Raising a lower bound with many small moment matrices: 6 electrons in 6 orbitals of chlorobenzene

Chlorobenzene (C₆H₅Cl, SMILES Clc1ccccc1, with its heavy atoms numbered from the left). Bond lengths in Å: C2–C3, C2–C7 1.39; C3–C4, C4–C5, C5–C6, C6–C7 1.38. We keep 6 electrons in 6 delocalized RHF/6-31G orbitals, named by their main parts, and freeze the other 52. Filled in the mean field: 1 = p(C2) + p(C3) + p(C4) + p(C5) + p(C6) + p(C7), 2 = p(C2) + p(C3) − p(C4) − p(C5) − p(C6) + p(C7), 3 = p(C3) + p(C4) − p(C6) − p(C7). Empty: 4 = p(C2) − p(C3) − p(C4) + p(C5) − p(C6) − p(C7), 5 = p(C3) − p(C4) + p(C6) − p(C7), 6 = p(C2) − p(C3) + p(C4) − p(C5) + p(C6) − p(C7).

Let a_p and b_p remove an up and a down electron from orbital p, and E_pq = a_p†a_q + b_p†b_q. Then H = Σ h_pq E_pq + ½ Σ (pq|rs) (E_pq E_rs − δ_qr E_ps) is defined by these rounded integrals, with h_pq = h_qp and (pq|rs) = (qp|rs) = (rs|pq). Any others are set to zero. That can drop small repulsion integrals, apart from their mean field, which we add to h. With that and the rounding, this H is only a model of the active space. Energies are in millihartree.
h11 = −1873, h22 = −1737, h33 = −1719, h44 = −1485, h55 = −1484, h66 = −1312, h12 = −11, h14 = −7, h16 = −6, h24 = −11, h26 = −6, h35 = −3, h46 = −6
(11|11) = 310, (11|22) = 303, (11|33) = 302, (11|44) = 311, (11|55) = 310, (11|66) = 313, (22|22) = 326, (22|33) = 275, (22|44) = 329, (22|55) = 287, (22|66) = 313, (33|33) = 321, (33|44) = 285, (33|55) = 329, (33|66) = 311, (44|44) = 346, (44|55) = 295, (44|66) = 326, (55|55) = 349, (55|66) = 329, (66|66) = 336
(12|12) = 88, (13|13) = 87, (14|14) = 48, (15|15) = 47, (16|16) = 36, (23|23) = 23, (24|24) = 81, (25|25) = 48, (26|26) = 47, (34|34) = 49, (35|35) = 81, (36|36) = 47, (45|45) = 26, (46|46) = 107, (56|56) = 109
(11|12) = 14, (11|14) = 3, (11|24) = 11, (11|26) = 2, (11|35) = 9, (11|46) = 13, (22|12) = −7, (22|14) = 34, (22|16) = 3, (22|24) = −6, (22|26) = 32, (22|35) = −8, (22|46) = −12, (33|14) = −32, (33|24) = 3, (33|26) = −30, (33|35) = 2, (33|46) = 2, (44|12) = 8, (44|14) = 34, (44|16) = 2, (44|24) = 4, (44|26) = 35, (44|35) = 4, (44|46) = 4, (55|12) = −3, (55|14) = −32, (55|24) = 2, (55|26) = −34, (55|35) = −2, (66|12) = −5, (66|24) = −3, (66|35) = −4, (66|46) = −7
(12|14) = 8, (12|24) = 64, (12|26) = 2, (12|35) = 63, (12|46) = 93, (13|15) = 6, (13|23) = −4, (13|25) = 62, (13|34) = −63, (13|36) = −2, (13|45) = −4, (13|56) = −93, (14|16) = 6, (14|24) = 5, (14|26) = 46, (14|46) = 3, (15|23) = 32, (15|34) = −4, (15|36) = −46, (15|45) = −33, (15|56) = −2, (16|24) = 35, (16|35) = −35, (23|25) = −7, (23|34) = 3, (23|36) = −30, (23|45) = −21, (23|56) = 7, (24|26) = −6, (24|35) = 13, (24|46) = 70, (25|34) = −44, (25|36) = 4, (25|56) = −70, (26|35) = 3, (26|46) = −3, (34|45) = 3, (34|56) = 70, (35|46) = 70, (36|45) = 35, (36|56) = −2, (45|56) = 2

E₀ is the lowest energy of this finite-basis H for 6 electrons with total spin 0. ⟨H⟩ is linear in the moments γ_pq = ⟨E_pq⟩ and Γ(pq|rs) = ⟨E_pq E_rs⟩ − δ_qr γ_ps, the spin-free one- and two-electron reduced density matrices (RDMs). As H is real, we can take the state to be real, with γ_pq = γ_qp and Γ(pq|rs) = Γ(rs|pq) = Γ(qp|sr). Minimizing ⟨H⟩ over all values of the moments that meet a chosen set of necessary conditions is a semidefinite program, and gives a lower bound (the variational 2-RDM method, or bootstrap).

Our operators are the excitations E_pq, the triplet excitations M_pq = √6 b_p†a_q, the singlet pairs S_pq = b_q a_p + b_p a_q, the triplet pairs T_pq = √6 a_q a_p, the hole pairs S† and T†, and c_p = √2 a_p and c†. The square roots only clear fractions. Averaging a state over all directions of its spin leaves γ and Γ unchanged, so we always do so, for trial states too. Then γ and Γ determine the averages of our operators' products, through ⟨a_p†a_q⟩ = γ_pq/2, ⟨a_p†b_r†b_s a_q⟩ = [2Γ(pq|rs) + Γ(ps|rq)]/6 and ⟨a_p†a_r†a_s a_q⟩ = [Γ(pq|rs) − Γ(ps|rq)]/6, and the same with a and b exchanged.

The N-representability conditions that we impose are:
- Sum rules, two for the number of electrons and one for the total spin: Σ γ_pp = 6, Σ_r Γ(pq|rr) = 5γ_pq and Σ_r Γ(pr|rq) = −γ_pq.
- The square O†O has ⟨O†O⟩ ≥ 0 for every real combination O of the operators in a chosen basis, so that their moment matrix ⟨A†B⟩ is positive semidefinite. It has a block for each type of operator, and the constant 1 counts as type E. Complete blocks give the P (S, T), Q (S†, T†) and G (E, M) conditions.

For a cubic operator O, the three-body terms cancel in the anticommutator {O†, O} = O†O + OO†, which we take as its square. So ⟨{O†, O}⟩ ≥ 0 is one more condition on the same moments (Erdahl). Cubic operators in the basis get blocks of their own, with entries ⟨{A†, B}⟩. The blocks Ec and Ma hold the products E_pq c_r (spin 1/2) and M_pq a_r (spin 3/2), and if complete they give the T2 condition. Sc and Ta hold S_pq c_r (spin 1/2) and T_pq a_r (spin 3/2), and give T1. Not all are independent, as S_pq c_r + S_qr c_p + S_rp c_q = 0.

This H is small enough to diagonalize, so we do that first. To make a trial state, we take the main kets of the exact lowest state, and optimize and round their amplitudes. This trial state, which we don't normalize, gives an upper bound. In its kets, pq creates the singlet pair a_p†b_q† + a_q†b_p†, and pp creates a_p†b_p†.
ψ = 500|11 22 33⟩ − 74|11 22 55⟩ − 73|11 33 44⟩ + 48|11 25 34⟩ + 33|12 33 46⟩ − 33|13 22 56⟩ − 22|22 33 44⟩ − 21|22 33 55⟩ − 20|22 33 66⟩ − 17|11 22 66⟩ − 17|11 33 66⟩ − 16|11 22 44⟩ − 15|11 33 55⟩ + 15|11 44 55⟩ + 9|11 24 35⟩ − 9|16 22 35⟩ + 9|16 24 33⟩ − 7|12 46 55⟩ + 7|13 44 56⟩ + 7|22 55 66⟩ + 7|33 44 66⟩ + 5|11 33 46⟩ + 4|11 26 55⟩ + 4|12 33 44⟩ − 4|22 33 46⟩ + 4|22 44 55⟩ − 4|25 34 66⟩ + 4|33 44 55⟩ + 3|11 23 56⟩ − 3|11 26 44⟩ − 3|11 36 45⟩ + 3|11 44 66⟩ + 3|11 55 66⟩ − 3|14 22 55⟩ + 3|14 33 55⟩ + 3|15 22 34⟩ − 3|15 23 44⟩ − 3|16 24 55⟩ + 3|16 35 44⟩ + 2|14 22 66⟩ − 2|14 33 66⟩ + 2|15 23 66⟩ + 2|22 36 45⟩ − 2|24 35 66⟩ − 2|26 33 55⟩
Its energy is U ≈ −6649.277, and its correlation energy, counted from its first ket, is 72. The orbitals hold 1.96, 1.91, 1.91, 0.09, 0.09 and 0.04 electrons. By the gap we mean U minus the lower bound, and by a gain or loss a rise or fall of the lower bound. We also use E₀ to judge our progress and decide when to stop.

We start with every linear and quadratic operator in the basis. The bound is then −6661.43.

Small matrices are cheaper than large ones, so instead of enlarging that basis we now choose small sets of operators of one type, and require each set's own moment matrix to be positive semidefinite. Sets may overlap. A step can start a new set, extend one, or merge two, and its cost is the number of new entries below the diagonal. At each step we look for moves that would rule out the current minimizer, and shortlist them by cheap estimates that use ψ. We try each candidate by solving again, and keep the one that gains most for its cost. Those that we show or work through are picked afterwards: the best of each sort of move, and a random sample of the others. Choices are made before rounding, and ties or very near ties are broken arbitrarily. Gains, losses and computed bounds follow from the rounded gaps, so a very small gain or loss shows as zero. Moments, matrix entries, weights and other diagnostics are each rounded from unrounded values, so they can disagree in the last digits, or show as zero when small. Numbers are computed in floating point unless they are called proved. Proved bounds are rounded outwards, and the windows between them come from the printed numbers, as do percentages. By the minimizer we mean the optimal moments, taken near their analytic centre if they aren't unique.

Steps 1 to 5, showing only what we keep:
step | gap | choice | cost | gain
1 | 12.15 | start {M43a6, M52a6} | 1 | 0.67
2 | 11.48 | start {T12a5, T13a4, T23a6, T45a6} | 6 | 1.33
3 | 10.15 | start {S16c2, S22c4, S23c5} | 3 | 0.37
4 | 9.78 | start {S45c2, S55c3, S56c1} | 3 | 0.83
5 | 8.95 | start {T13a6, T23a4} | 1 | 0.42

The dual solution is a certificate: it writes ⟨H⟩ as the bound plus nonnegative terms, such as weighted squares. A term's slack is its value in ψ, so the slacks add up to the gap and show where the bound, or ψ, falls short. In a tight certificate, an operator's square can therefore have a large weight only if the operator nearly annihilates ψ. A certificate's split into squares isn't unique, so squares that we quote in different places can come from different splits.

Step 6. The gap is 8.53. We try 22 candidates, and show 6.
Slack in each block or other part of the certificate, leaving out any that rounds to zero: E 2.0, M 2.8, S 1.6, S† 1.1, Sc 0.6, Ta 0.4.
The off-diagonal moments that lower the minimizer's energy most, relative to ψ, are Γ(36|36) = −0.11 (−0.06 in ψ; coefficient 47 in ⟨H⟩, counting every term with this moment), Γ(15|15) = −0.13 (−0.08 in ψ; coefficient 47 in ⟨H⟩), Γ(14|26) = −0.185 (−0.163 in ψ; coefficient 92 in ⟨H⟩) and Γ(14|14) = −0.12 (−0.08 in ψ; coefficient 48 in ⟨H⟩).
candidate | a violated O | ⟨{O†, O}⟩ | in ψ | cost | gain
add S25c3 to {S16c2, S22c4, S23c5} | S23c5 + 0.7 S16c2 + 0.7 S25c3 | −0.010 | 0.0052 | 3 | 0.23
add S25c4 to {S45c2, S55c3, S56c1} | S45c2 + 0.4 S25c4 − 0.4 S55c3 + 0.4 S56c1 | −0.0081 | 0.0074 | 3 | 0.16
add S44c3 to {S45c2, S55c3, S56c1} | S45c2 − 0.4 S44c3 + 0.3 S56c1 | −0.0061 | 0.0077 | 3 | 0.12
start {S11c2, S44c2, S66c2} | S44c2 − 0.3 S66c2 + 0.06 S11c2 | −0.045 | 0.031 | 3 | 0.11
start {S11c5, S33c5, S66c5} | S33c5 − 0.3 S11c5 + 0.05 S66c5 | −0.040 | 0.028 | 3 | 0.09
start {S16c5, S24c5} | S16c5 + 0.8 S24c5 | −0.0081 | 0.015 | 1 | 0.05
We add S25c3 to {S16c2, S22c4, S23c5}.

Step 7. The gap is 8.30. We try 19 candidates, and show 5.
Terms with most slack, taking at most one from each block: the square of E12 + 0.96 E24 + 0.94 E35 + 0.87 E46 + … with weight 49 has 0.9; the square of M15 − 0.99 M36 + 0.24 M45 + 0.23 M54 + … with weight 24 has 0.7; the square of S45c2 + 0.98 S56c1 − 0.97 S55c3 with weight 21 has 0.5.
candidate | a violated O | ⟨{O†, O}⟩ | in ψ | cost | gain
add S24c5 to {S45c2, S55c3, S56c1} | S24c5 − 0.6 S45c2 | −0.016 | 0.022 | 3 | 0.17
start {S11c5, S33c5, S66c5} | S33c5 − 0.3 S11c5 + 0.05 S66c5 | −0.053 | 0.028 | 3 | 0.18
start {S16c5, S24c5} | S16c5 + 0.7 S24c5 | −0.0081 | 0.014 | 1 | 0.09
start {S24c5, S25c4} | S24c5 + 0.3 S25c4 | −0.0057 | 0.0083 | 1 | 0.04
start {S44c2, S66c2} | S44c2 − 0.3 S66c2 | −0.029 | 0.032 | 1 | 0.05
We start {S16c5, S24c5}.

Step 8. The gap is 8.21. We try 18 candidates, and show 8.
The minimizer has Γ(45|54) = −0.038 (−0.008 in ψ; coefficient 26 in ⟨H⟩) and γ44 = 0.101 (0.089 in ψ). For A = S24c5 and B = S45c2,
⟨{A†, A}⟩ = 4 − 2γ22 − 2γ44 − 2γ55 + 2Γ(22|44) + Γ(22|55) + 2Γ(24|42) + Γ(44|55) = 0.010
⟨{A†, B}⟩ = −2 + γ22 + γ44 + γ55 − Γ(22|44) − Γ(24|42) + Γ(25|52) − Γ(44|55) − Γ(45|54) = 0.032, ⟨{B†, B}⟩ = 4 − 2γ22 − 2γ44 − 2γ55 + Γ(22|44) + Γ(22|55) + 2Γ(44|55) + 2Γ(45|54) = 0.032
So O = A − 0.7B has ⟨{O†, O}⟩ = −0.019, against 0.026 in ψ.
candidate | a violated O | ⟨{O†, O}⟩ | in ψ | cost | gain
add S25c4 to {S45c2, S55c3, S56c1} | S45c2 + 0.6 S25c4 | −0.0068 | 0.0089 | 3 | 0.13
add S22c3 to {S16c5, S24c5} | S24c5 + 0.5 S16c5 + 0.04 S22c3 | −0.010 | 0.011 | 2 | 0.17
add S25c4 to {S16c5, S24c5} | S24c5 + 0.4 S25c4 | −0.0068 | 0.0089 | 2 | 0.23
add S44c3 to {S16c5, S24c5} | S24c5 − 0.2 S44c3 | −0.012 | 0.013 | 2 | 0.32
add S45c2 to {S16c5, S24c5} | S24c5 − 0.7 S45c2 | −0.019 | 0.026 | 2 | 0.23
start {S11c2, S44c2} | S44c2 + 0.07 S11c2 | −0.029 | 0.030 | 1 | 0.06
start {S11c5, S33c5} | S33c5 − 0.3 S11c5 | −0.039 | 0.025 | 1 | 0.09
start {S44c2, S66c2} | S44c2 − 0.3 S66c2 | −0.023 | 0.032 | 1 | 0.04
We add S44c3 to {S16c5, S24c5}.

Step 9. The gap is 7.89. We try 20 candidates, and show 4.
The minimizer has γ55 = 0.100 (0.090 in ψ) and γ44 = 0.101 (0.089 in ψ). For A = S16c5, B = S24c5, C = S44c3 and D = S11c3,
⟨{A†, A}⟩ = 4 − 2γ11 − 2γ55 − 2γ66 + Γ(11|55) + 2Γ(11|66) + 2Γ(16|61) + Γ(55|66) = 0.0042
⟨{A†, B}⟩ = 2Γ(12|64) + 2Γ(14|62) = −0.0042, ⟨{B†, B}⟩ = 4 − 2γ22 − 2γ44 − 2γ55 + 2Γ(22|44) + Γ(22|55) + 2Γ(24|42) + Γ(44|55) = 0.0221
⟨{A†, C}⟩ = 0, ⟨{B†, C}⟩ = 2Γ(24|53) = 0.079, ⟨{C†, C}⟩ = 8 − 4γ33 − 8γ44 + 4Γ(33|44) + 4Γ(44|44) = 0.353
⟨{A†, D}⟩ = 2Γ(16|35) = 0.132, ⟨{B†, D}⟩ = 0, ⟨{C†, D}⟩ = 4Γ(14|14) = −0.53, ⟨{D†, D}⟩ = 8 − 8γ11 − 4γ33 + 4Γ(11|11) + 4Γ(11|33) = 7.47
So O = A + 0.9B − 0.3C − 0.04D has ⟨{O†, O}⟩ = −0.0077, against 0.015 in ψ.
candidate | a violated O | ⟨{O†, O}⟩ | in ψ | cost | gain
add S11c3 to {S16c5, S24c5, S44c3} | S16c5 + 0.9 S24c5 − 0.3 S44c3 − 0.04 S11c3 | −0.0077 | 0.015 | 3 | 0.19
add S66c3 to {S16c5, S24c5, S44c3} | S16c5 + S24c5 − 0.3 S44c3 + 0.14 S66c3 | −0.0051 | 0.016 | 3 | 0.11
start {S11c5, S33c5} | S33c5 − 0.4 S11c5 | −0.033 | 0.034 | 1 | 0.05
start {T12a5, T13a4, T15a6, T24a5} | T15a6 − 0.9 T24a5 − 0.3 T12a5 + 0.3 T13a4 | −0.020 | 0.017 | 6 | 0.17
We add S11c3 to {S16c5, S24c5, S44c3}.

Step 10. The gap is 7.70. We try 19 candidates, and show 5.
candidate | a violated O | ⟨{O†, O}⟩ | in ψ | cost | gain
add S44c3 to {S45c2, S55c3, S56c1} | S45c2 − 0.3 S44c3 + 0.3 S56c1 | −0.0054 | 0.010 | 3 | 0.12
add S26c1 to {S16c2, S22c4, S23c5, S25c3} | S22c4 − 0.6 S26c1 − 0.4 S23c5 | −0.021 | 0.012 | 4 | 0.17
add T25a6 to {T13a6, T23a4} | T13a6 + T23a4 + 0.3 T25a6 | −0.011 | 0.019 | 2 | 0.06
start {S11c5, S33c5} | S33c5 − 0.4 S11c5 | −0.029 | 0.034 | 1 | 0.04
start {S44c2, S66c2} | S44c2 − 0.3 S66c2 | −0.017 | 0.032 | 1 | 0.01
We add S44c3 to {S45c2, S55c3, S56c1}.

Step 11. The gap is 7.58. We try 18 candidates, and show 6.
The minimizer has γ55 = 0.099 (0.090 in ψ) and Γ(33|55) = 0.042 (0.052 in ψ). For A = S33c5, B = S11c5 and C = S66c5,
⟨{A†, A}⟩ = 8 − 8γ33 − 4γ55 + 4Γ(33|33) + 4Γ(33|55) = 0.021
⟨{A†, B}⟩ = 4Γ(13|13) = 0.111, ⟨{B†, B}⟩ = 8 − 8γ11 − 4γ55 + 4Γ(11|11) + 4Γ(11|55) = 0.27
⟨{A†, C}⟩ = 4Γ(36|36) = −0.42, ⟨{B†, C}⟩ = 4Γ(16|16) = −0.15, ⟨{C†, C}⟩ = 8 − 4γ55 − 8γ66 + 4Γ(55|66) + 4Γ(66|66) = 7.47
So O = A − 0.3B + 0.05C has ⟨{O†, O}⟩ = −0.040, against 0.028 in ψ.
candidate | a violated O | ⟨{O†, O}⟩ | in ψ | cost | gain
add S14c5 to {S11c3, S16c5, S24c5, S44c3} | S16c5 + 0.8 S24c5 + 0.4 S14c5 − 0.2 S44c3 | −0.0071 | 0.015 | 4 | 0.17
start {S11c2, S34c5, S44c2} | S44c2 + 0.2 S34c5 + 0.07 S11c2 | −0.036 | 0.019 | 3 | 0.07
start {S11c2, S44c2} | S44c2 + 0.07 S11c2 | −0.028 | 0.030 | 1 | 0.04
start {S11c2, S44c2, S66c2} | S44c2 − 0.3 S66c2 + 0.06 S11c2 | −0.054 | 0.031 | 3 | 0.13
start {S11c5, S33c5, S66c5} | S33c5 − 0.3 S11c5 + 0.05 S66c5 | −0.040 | 0.028 | 3 | 0.08
start {S44c2, S46c1} | S44c2 + 0.5 S46c1 | −0.017 | 0.025 | 1 | 0.02
We start {S11c2, S44c2, S66c2}.

Step 12. The gap is 7.45. We try 18 candidates, and show 5.
candidate | a violated O | ⟨{O†, O}⟩ | in ψ | cost | gain
add S46c1 to {S11c2, S44c2, S66c2} | S44c2 − S46c1 − 0.6 S66c2 + 0.1 S11c2 | −0.035 | 0.040 | 3 | 0.11
start {M12a3, M31a2, M51a4} | M31a2 − 0.9 M12a3 + 0.6 M51a4 | −0.037 | 0.046 | 3 | 0.04
start {S15c3, S35c4, S45c3} | S35c4 − 0.7 S45c3 + 0.3 S15c3 | −0.044 | 0.027 | 3 | 0.10
start {S34c5, S35c4} | S35c4 + 0.3 S34c5 | −0.012 | 0.0079 | 1 | 0.05
start {S35c4, S55c2} | S35c4 − 0.2 S55c2 | −0.010 | 0.013 | 1 | 0.03
We start {S34c5, S35c4}.

Step 13. The gap is 7.40. We try 18 candidates, and show 6.
candidate | a violated O | ⟨{O†, O}⟩ | in ψ | cost | gain
add S14c5 to {S11c3, S16c5, S24c5, S44c3} | S16c5 + 0.8 S24c5 + 0.4 S14c5 − 0.2 S44c3 − 0.03 S11c3 | −0.012 | 0.011 | 4 | 0.14
add S14c6 to {S11c2, S44c2, S66c2} | S44c2 + 0.9 S14c6 − 0.5 S66c2 + 0.1 S11c2 | −0.022 | 0.034 | 3 | 0.09
add T23a6 to {T13a6, T23a4} | T23a4 + 0.9 T13a6 − 0.3 T23a6 | −0.0091 | 0.014 | 2 | 0.04
start {M21a3, M31a2, M41a5, M51a4} | M21a3 + M31a2 + 0.9 M41a5 + 0.9 M51a4 | −0.053 | 0.053 | 6 | 0.06
start {S44c1, S44c2, S45c3, S46c1} | S44c2 − 0.8 S45c3 + 0.8 S46c1 + 0.3 S44c1 | −0.030 | 0.019 | 6 | 0.13
start {T14a6, T34a5} | T34a5 − 0.9 T14a6 | −0.0084 | 0.011 | 1 | 0.01
We add S14c5 to {S11c3, S16c5, S24c5, S44c3}.

Step 14. The gap is 7.26. We try 18 candidates, and show 4.
candidate | a violated O | ⟨{O†, O}⟩ | in ψ | cost | gain
add S46c1 to {S11c2, S44c2, S66c2} | S44c2 − S46c1 − 0.6 S66c2 + 0.1 S11c2 | −0.035 | 0.040 | 3 | 0.12
add S15c3 to {S34c5, S35c4} | S35c4 + 0.4 S34c5 + 0.3 S15c3 | −0.0073 | 0.012 | 2 | 0.06
start {M23a6, M32a6, M45a6, M54a6} | M23a6 + M45a6 + 0.9 M32a6 + 0.9 M54a6 | −0.057 | 0.055 | 6 | 0.08
start {S15c3, S35c4, S45c3} | S35c4 − 0.7 S45c3 + 0.5 S15c3 | −0.021 | 0.035 | 3 | 0.06
We add S46c1 to {S11c2, S44c2, S66c2}.

Steps 15 to 33, showing only what we keep:
step | gap | choice | cost | gain
15 | 7.14 | add T25a6 to {T13a6, T23a4} | 2 | 0.08
16 | 7.06 | add T34a6 to {T13a6, T23a4, T25a6} | 3 | 0.08
17 | 6.98 | start {T12a6, T23a5, T24a6} | 3 | 0.10
18 | 6.88 | merge {S34c5, S35c4} and {S11c2, S44c2, S46c1, S66c2} | 8 | 0.19
19 | 6.69 | add S55c2 to {S11c2, S34c5, S35c4, S44c2, S46c1, S66c2} | 6 | 0.51
20 | 6.18 | add T35a6 to {T12a6, T23a5, T24a6} | 3 | 0.19
21 | 5.99 | add T13a4 to {T13a6, T23a4, T25a6, T34a6} | 4 | 0.12
22 | 5.87 | add S66c3 to {S44c3, S45c2, S55c3, S56c1} | 4 | 0.08
23 | 5.79 | merge {S11c3, S14c5, S16c5, S24c5, S44c3} and {S44c3, S45c2, S55c3, S56c1, S66c3} | 16 | 0.63
24 | 5.16 | add S44c1 to {S11c2, S34c5, S35c4, S44c2, S46c1, S55c2, S66c2} | 7 | 0.13
25 | 5.03 | add T13a5 to {T12a6, T23a5, T24a6, T35a6} | 4 | 0.05
26 | 4.98 | add S14c6 to {S11c2, S34c5, S35c4, S44c1, S44c2, S46c1, S55c2, S66c2} | 8 | 0.09
27 | 4.89 | add S15c3 to {S11c2, S14c6, S34c5, S35c4, S44c1, S44c2, S46c1, S55c2, S66c2} | 9 | 0.12
28 | 4.77 | add S23c1 to {S11c3, S14c5, S16c5, S24c5, S44c3, S45c2, S55c3, S56c1, S66c3} | 9 | 0.07
29 | 4.70 | add S12c4 to {S11c2, S14c6, S15c3, S34c5, S35c4, S44c1, S44c2, S46c1, S55c2, S66c2} | 10 | 0.06
30 | 4.64 | add S22c6 to {S11c2, S12c4, S14c6, S15c3, S34c5, S35c4, S44c1, S44c2, S46c1, S55c2, S66c2} | 11 | 0.10
31 | 4.54 | add T23a4 to {T12a5, T13a4, T23a6, T45a6} | 4 | 0.03
32 | 4.51 | add S56c2 to {S11c3, S14c5, S16c5, S23c1, S24c5, S44c3, S45c2, S55c3, S56c1, S66c3} | 10 | 0.05
33 | 4.46 | add S44c6 to {S11c2, S12c4, S14c6, S15c3, S22c6, S34c5, S35c4, S44c1, S44c2, S46c1, S55c2, S66c2} | 12 | 0.04

We stop here to keep the program small. We end with 7 sets and 170 entries, for which the bound is −6653.70 and the gap is 4.42:
set | loss if removed
M43a6, M52a6 | 0.00
S16c2, S22c4, S23c5, S25c3 | 0.00
S11c3, S14c5, S16c5, S23c1, S24c5, S44c3, S45c2, S55c3, S56c1, S56c2, S66c3 | 1.16
S11c2, S12c4, S14c6, S15c3, S22c6, S34c5, S35c4, S44c1, S44c2, S44c6, S46c1, S55c2, S66c2 | 1.36
T13a4, T13a6, T23a4, T25a6, T34a6 | 0.41
T12a6, T13a5, T23a5, T24a6, T35a6 | 0.43
T12a5, T13a4, T23a4, T23a6, T45a6 | 0.38
Merging all the sets of each type would take 457 entries and leave a gap of 4.38.

Completing every cubic block would leave a gap of 0.689.

The sum-of-squares certificate for the conditions that we chose, rounded to rational numbers and verified in exact arithmetic, proves E₀ ≥ −6653.70. These are some of its main squares:
weight | operator | slack
64 | S46c1 + 0.46 S35c4 + 0.31 S66c2 − 0.24 S55c2 + … | 0.27
35 | S56c1 − 0.81 S24c5 − 0.35 S66c3 − 0.31 S16c5 + … | 0.18
33 | S35c4 + 0.9 S34c5 + 0.34 S44c2 + 0.26 S12c4 + … | 0.24
20 | T23a6 + 0.36 T12a5 + 0.31 T13a4 − 0.11 T23a4 + … | 0.06
20 | T13a6 + 0.97 T23a4 + 0.23 T25a6 − 0.23 T34a6 + … | 0.22
15 | S44c2 − 0.66 S14c6 − 0.45 S12c4 − 0.22 S55c2 + … | 0.20
Since T13a6 takes an electron from the nearly empty orbital 6, and its adjoint puts an electron into the nearly full orbital 1, both nearly annihilate ψ, and its square averages to only 0.033 there.
Since S44c2 takes an electron from the nearly empty orbital 4, and its adjoint puts an electron into the nearly full orbital 2, both nearly annihilate ψ, and its square averages to only 0.039 there.

With the trial state, we have proved −6653.70 ≤ E₀ ≤ −6649.27, a window of 4.43, or 6.2% of ψ's correlation energy. Our earlier diagonalization gave E₀ ≈ −6649.55, so the lower bound is off by 4.15 and the upper by 0.28.